Two-electron density-matrix bounds for triplet H₂AlN, (8e, 9o)

The model geometry, chosen for the triplet, is planar C2v, with these bond lengths in Å: Al–N 1.89; each Al–H 1.59. Angle: H1–Al–H2 124°. H is the Coulomb Hamiltonian of 8 electrons in the 9 natural orbitals of a ³A₂ CASSCF/cc-pVDZ solution, with 7 inner orbitals (5 a₁, 1 b₁, 1 b₂) kept full. This finite model is defined by its integrals in double precision, and its lower bounds say nothing about the continuum.

Orbitals (C2v labels; main atomic weights; outer means beyond the valence shells):
1 (a₁): σ(Al–N, Al–H); Al 3s 45%, H 1s 43%
2 (b₂): σ(Al–H); H 1s 60%, Al 3p 38%
3 (a₁): σ(Al–N); N 2p 61%, Al 3p 20%
4 (b₂): N 2p
5 (b₁): N 2pπ
6 (a₁): σ*(Al–N, Al–H); Al 3s 49%, H 1s 26%
7 (a₁): σ*(Al–N, Al–H); Al 3p 46%, H 1s 17%, non-valence 26%
8 (b₂): σ*(Al–H); Al 3p 57%, H 1s 36%
9 (b₁): partly outer N p

The determinant Φ with occupations |222110000⟩ and unpaired spins up lies at −297.4533 hartree. E is H's lowest triplet eigenvalue, in millihartree (mEh) from there, and −E will be called the correlation energy. How closely does each positivity condition bound E, and what does it forbid?

Energy bounds are rounded outwards (lower ones down, upper ones up). The gaps and percentages that follow come from the printed numbers, and are rounded down where marked ≥.

⟨H⟩ is linear in the one- and two-electron density matrices (the moments), so its minimum under conditions that every state obeys is a lower bound, here certified in interval arithmetic. The minimizing moments are called the optimum. With annihilators a, occupations n = a†a and their total N, ⟨B†B⟩ ≥ 0 for any linear combination B of monomials aa (D), a†a† (Q) or a†a (G). For aaa (T1) or a†aa (T2), the three-electron terms cancel in ⟨B†B + BB†⟩ ≥ 0. With S_z = S = 1, the sum rules are ⟨X(N↑ − 5)⟩ = ⟨X(N↓ − 3)⟩ = ⟨XS₊⟩ = 0 for X = 1 or a†a. They fix 10 ↑↑, 15 ↑↓ and 3 ↓↓ electron pairs, and 6, 24 and 15 hole pairs. The 1,367 distinct moments fill blocks of these sizes.
operators | A₁ | A₂ | B₁ | B₂
D, Q, ΔS_z = 0 | 29 | 12 | 16 | 24
D, Q, ΔS_z = ±1 | 10 | 6 | 8 | 12
G, ΔS_z = 0 | 58 | 24 | 32 | 48
G, ΔS_z = ±1 | 29 | 12 | 16 | 24
T1, ΔS_z = ±1/2 | 92 | 72 | 70 | 90
T1, ΔS_z = ±3/2 | 20 | 24 | 18 | 22
T2, ΔS_z = ±1/2 | 312 | 216 | 228 | 297
T2, ΔS_z = ±3/2 | 92 | 72 | 70 | 90

H couples Φ by V = 88 mEh to a function with occupations |112111010⟩ that lies Δ = 1725 above it, so those two alone reach about Δ/2 − √(V² + Δ²/4) = −4.5. Full CI (1,892 ³A₂ functions) gives a state Ψ with the leading weights |222110000⟩ 0.957, |112111010⟩ 0.0049, |220112000⟩ 0.0042, |221101001⟩ 0.0040, |202112000⟩ 0.0027, |202111100⟩ 0.0024 and occupations 1.983, 1.974, 1.968, 0.999, 0.993, 0.039, 0.019, 0.017, 0.008. Ψ proves E ≤ −59.3173 and is numerically exact, so a lower bound's gap to that is its own slack. Among cheaper upper bounds, CISD (158 functions) gives −57.51, CISDT (622 functions) gives −58.07 and CISDTQ (1,322 functions) gives −59.3023, with excitations counted by orbital occupations.

In the ladder, Pauli caps each spin orbital at one electron. An eigenvalue is the least value of a condition's mean square over B with coefficients of norm 1, and the last column has those below −10⁻⁵ of the next two conditions, at each optimum.
conditions | E ≥ | gap | gap over −E | seconds | eigenvalues
D | −4233 | 4173.6827 | 7036% | 2.0 | Q −2.9, G −12
D+Pauli | −3491 | 3431.6827 | 5785% | 1.6 | Q −1.0, G −5.1
DQ | −753 | 693.6827 | 1169% | 1.4 | G −2.0, T1 −0.48
DG | −66.91 | 7.5927 | 13% | 2.4 | Q −0.010, T1 −0.011
DQG | −65.64 | 6.3227 | 11% | 2.4 | T1 −0.0062, T2 −0.010
DQG+T1 | −61.159 | 1.8417 | 3.1% | 5.0 | T2 −0.0024
DQG+T2 | −59.3998 | 0.0825 | 0.14% | 37 | –
DQG+T1+T2 | −59.3998 | 0.0825 | 0.14% | 40 | –

D alone lets orbital 1 [σ(Al–N, Al–H)] hold 3.65 electrons, and Pauli closes 18% of the D gap.

The D+Pauli optimum violates Q, for example on orbitals 1 [σ(Al–N, Al–H)] and 2 [σ(Al–H)]. For B = a†₁↑a†₂↑, B†B = (1−n₁↑)(1−n₂↑) = 1 − n₁↑ − n₂↑ + n₁↑n₂↑ has the rounded mean 0.000 in Ψ, but −0.793 in that optimum. In all, Q closes 80% of the D+Pauli gap. Imposing this inequality alone gives E ≥ −3466, or 0.9% of the gain from Q. All of Q on these 2 orbitals gives E ≥ −3168, or 12% of that gain.

The DQ optimum violates G, for example on orbitals 1 [σ(Al–N, Al–H)], 5 [N 2pπ] and 6 [σ*(Al–N, Al–H)]. Take B₁ = a†₅↑a₁↓ and B₂ = a†₅↑a₆↓.
rounded mean of | Ψ | DQ
B₁†B₁ = n₁↓(1−n₅↑) = n₁↓ − n₁↓n₅↑ | 0.007 | 0.069
B₂†B₂ = (1−n₅↑)n₆↓ = n₆↓ − n₅↑n₆↓ | 0.003 | −0.124
B₁†B₂ = (1 − n₅↑)a†₁↓a₆↓ | 0.000 | 0.419
The last column's −0.124 for B₂ is already impossible, and the cross term makes it worse. For B = B₁ − B₂, ⟨B†B⟩ = 0.069 − 0.124 − 2×0.419 = −0.893, against 0.010 in Ψ. In all, G closes 99.1% of the DQ gap. Imposing this 2×2 block alone gives E ≥ −751, or 0.3% of the gain from G. All of G on these 3 orbitals gives E ≥ −750, or 0.4% of that gain.

The DG optimum violates Q, for example on orbitals 1 [σ(Al–N, Al–H)], 3 [σ(Al–N)] and 6, 7 [σ*(Al–N, Al–H)]. Take B₁ = a†₇↑a†₇↓, B₂ = a†₆↑a†₆↓, B₃ = a†₃↑a†₃↓ and B₄ = a†₁↑a†₁↓.
rounded mean of | Ψ | DG
B₁†B₁ = (1−n₇↑)(1−n₇↓) = 1 − n₇↑ − n₇↓ + n₇↑n₇↓ | 0.9837 | 0.9851
B₂†B₂ = (1−n₆↑)(1−n₆↓) = 1 − n₆↑ − n₆↓ + n₆↑n₆↓ | 0.9694 | 0.9662
B₃†B₃ = (1−n₃↑)(1−n₃↓) = 1 − n₃↑ − n₃↓ + n₃↑n₃↓ | 0.0081 | 0.0078
B₄†B₄ = (1−n₁↑)(1−n₁↓) = 1 − n₁↑ − n₁↓ + n₁↑n₁↓ | 0.0030 | 0.0057
B₁†B₂ = a₇↓a₇↑a†₆↑a†₆↓ = a†₆↑a†₆↓a₇↓a₇↑ | 0.0043 | 0.0061
B₁†B₃ = a₇↓a₇↑a†₃↑a†₃↓ = a†₃↑a†₃↓a₇↓a₇↑ | −0.0347 | −0.0353
B₁†B₄ = a₇↓a₇↑a†₁↑a†₁↓ = a†₁↑a†₁↓a₇↓a₇↑ | −0.0219 | −0.0650
B₂†B₃ = a₆↓a₆↑a†₃↑a†₃↓ = a†₃↑a†₃↓a₆↓a₆↑ | −0.0644 | −0.0710
B₂†B₄ = a₆↓a₆↑a†₁↑a†₁↓ = a†₁↑a†₁↓a₆↓a₆↑ | −0.0351 | −0.0265
B₃†B₄ = a₃↓a₃↑a†₁↑a†₁↓ = a†₁↑a†₁↓a₃↓a₃↑ | 0.0022 | −0.0003
For B = B₁ + B₂ + 7B₃ + 8B₄, the last column gives ⟨B†B⟩ = 0.9851 + 0.9662 + 49×0.0078 + 64×0.0057 + 2×0.0061 − 14×0.0353 − 16×0.0650 − 14×0.0710 − 16×0.0265 − 112×0.0003 = −0.2753, against 0.4976 in Ψ. In all, Q closes 17% of the DG gap. Imposing this 4×4 block alone gives E ≥ −66.89, or 1.6% of the gain from Q. All of Q on these 4 orbitals gives E ≥ −66.79, or 9.4% of that gain.

The DQG optimum violates T1, for example on orbitals 1 [σ(Al–N, Al–H)], 2 [σ(Al–H)], 6, 7 [σ*(Al–N, Al–H)] and 8 [σ*(Al–H)]. Take B₁ = a₈↑a₇↑a₁↓ and B₂ = a₇↑a₆↑a₂↓ (braces are anticommutators).
rounded mean of | Ψ | DQG
{B₁†, B₁} = n₁↓n₇↑n₈↑ + (1−n₁↓)(1−n₇↑)(1−n₈↑) = 1 − n₁↓ − n₇↑ − n₈↑ + n₁↓n₇↑ + n₁↓n₈↑ + n₇↑n₈↑ | 0.0041 | 0.0029
{B₂†, B₂} = n₂↓n₆↑n₇↑ + (1−n₂↓)(1−n₆↑)(1−n₇↑) | 0.0046 | 0.0011
{B₁†, B₂} = −[n₇↑ + (1−n₇↑)]a†₁↓a†₈↑a₆↑a₂↓ = −a†₁↓a†₈↑a₆↑a₂↓ | 0.0036 | 0.0034
In the last column the cross term's size exceeds the Cauchy–Schwarz limit √(0.0029×0.0011) = 0.0018. For B = B₁ − B₂, ⟨B†B + BB†⟩ = 0.0029 + 0.0011 − 2×0.0034 = −0.0028, against 0.0015 in Ψ. In all, T1 closes 71% of the DQG gap. Imposing this 2×2 block alone gives E ≥ −65.62, or 0.4% of the gain from T1. All of T1 on these 5 orbitals gives E ≥ −65.14, or 11% of that gain.

The DQG optimum violates T2, for example on orbitals 5 [N 2pπ], 7 [σ*(Al–N, Al–H)] and 9 [partly outer N p]. For B = a†₇↑a₉↑a₅↑, {B†, B} = n₅↑(1−n₇↑)n₉↑ + (1−n₅↑)n₇↑(1−n₉↑) = n₇↑ − n₅↑n₇↑ + n₅↑n₉↑ − n₇↑n₉↑ has the mean 0.0005 in Ψ, but −0.0010 in that optimum. In all, T2 closes 99% of the DQG gap. Imposing this inequality alone gives E ≥ −65.62, or 0.3% of the gain from T2. All of T2 on these 3 orbitals gives E ≥ −65.61, or 0.5% of that gain.

The DQG+T1 optimum violates T2, for example on orbitals 5 [N 2pπ] and 9 [partly outer N p]. Take B₁ = a†₅↓a₉↑a₅↑ and B₂ = a†₉↓a₉↑a₅↑.
rounded mean of | Ψ | DQG+T1
{B₁†, B₁} = n₅↑(1−n₅↓)n₉↑ + (1−n₅↑)n₅↓(1−n₉↑) = n₅↓ − n₅↑n₅↓ + n₅↑n₉↑ − n₅↓n₉↑ | 0.00083 | 0.00064
{B₂†, B₂} = n₅↑n₉↑(1−n₉↓) + (1−n₅↑)(1−n₉↑)n₉↓ | 0.00043 | 0.00029
{B₁†, B₂} = −[n₅↑n₉↑ − (1−n₅↑)(1−n₉↑)]a†₉↓a₅↓ = (1 − n₅↑ − n₉↑)a†₉↓a₅↓ | 0.00038 | 0.00058
In the last column the cross term's size exceeds the Cauchy–Schwarz limit √(0.00064×0.00029) = 0.00043. For B = B₁ − B₂, ⟨B†B + BB†⟩ = 0.00064 + 0.00029 − 2×0.00058 = −0.00023, against 0.00050 in Ψ. In all, T2 closes 96% of the DQG+T1 gap. Imposing this 2×2 block alone gives E ≥ −61.157, or 0.1% of the gain from T2. All of T2 on these 2 orbitals gives E ≥ −61.157, or 0.1% of that gain.

The optima's moments, here and above, are uncertified. In this selection, n with no arrow counts both spins, and S is an orbital's spin.
rounded mean of | Ψ | DQG+T1+T2 | DQG+T1 | DQG | DQ
n₁ | 1.983 | 1.983 | 1.982 | 1.980 | 1.348
n₂ | 1.974 | 1.973 | 1.971 | 1.969 | 1.084
n₃ | 1.968 | 1.968 | 1.966 | 1.963 | 1.134
n₄ | 0.999 | 1.000 | 1.001 | 1.001 | 1.058
n₅ | 0.993 | 0.993 | 0.994 | 0.994 | 1.012
n₆ | 0.039 | 0.039 | 0.042 | 0.044 | 0.896
n₇ | 0.019 | 0.019 | 0.020 | 0.022 | 0.480
n₈ | 0.017 | 0.017 | 0.017 | 0.018 | 0.499
n₉ | 0.008 | 0.008 | 0.009 | 0.010 | 0.489
a†₆↑a†₆↓a₃↓a₃↑ | −0.064 | −0.064 | −0.065 | −0.075 | −0.169
a†₆↑a†₆↓a₂↓a₂↑ | −0.051 | −0.051 | −0.051 | −0.059 | −0.031
a†₈↑a†₈↓a₂↓a₂↑ | −0.043 | −0.043 | −0.045 | −0.047 | −0.012
S₄·S₅ | 0.247 | 0.247 | 0.247 | 0.245 | 0.005
S₆·S₇ | −0.006 | −0.006 | −0.005 | −0.005 | 0.068

So −59.3998 ≤ E ≤ −59.3173. CISD provably holds at least 57.51/65.64 ≥ 87.6% of the correlation energy by DQG, and 57.51/59.3998 ≥ 96.8% by DQG+T1+T2.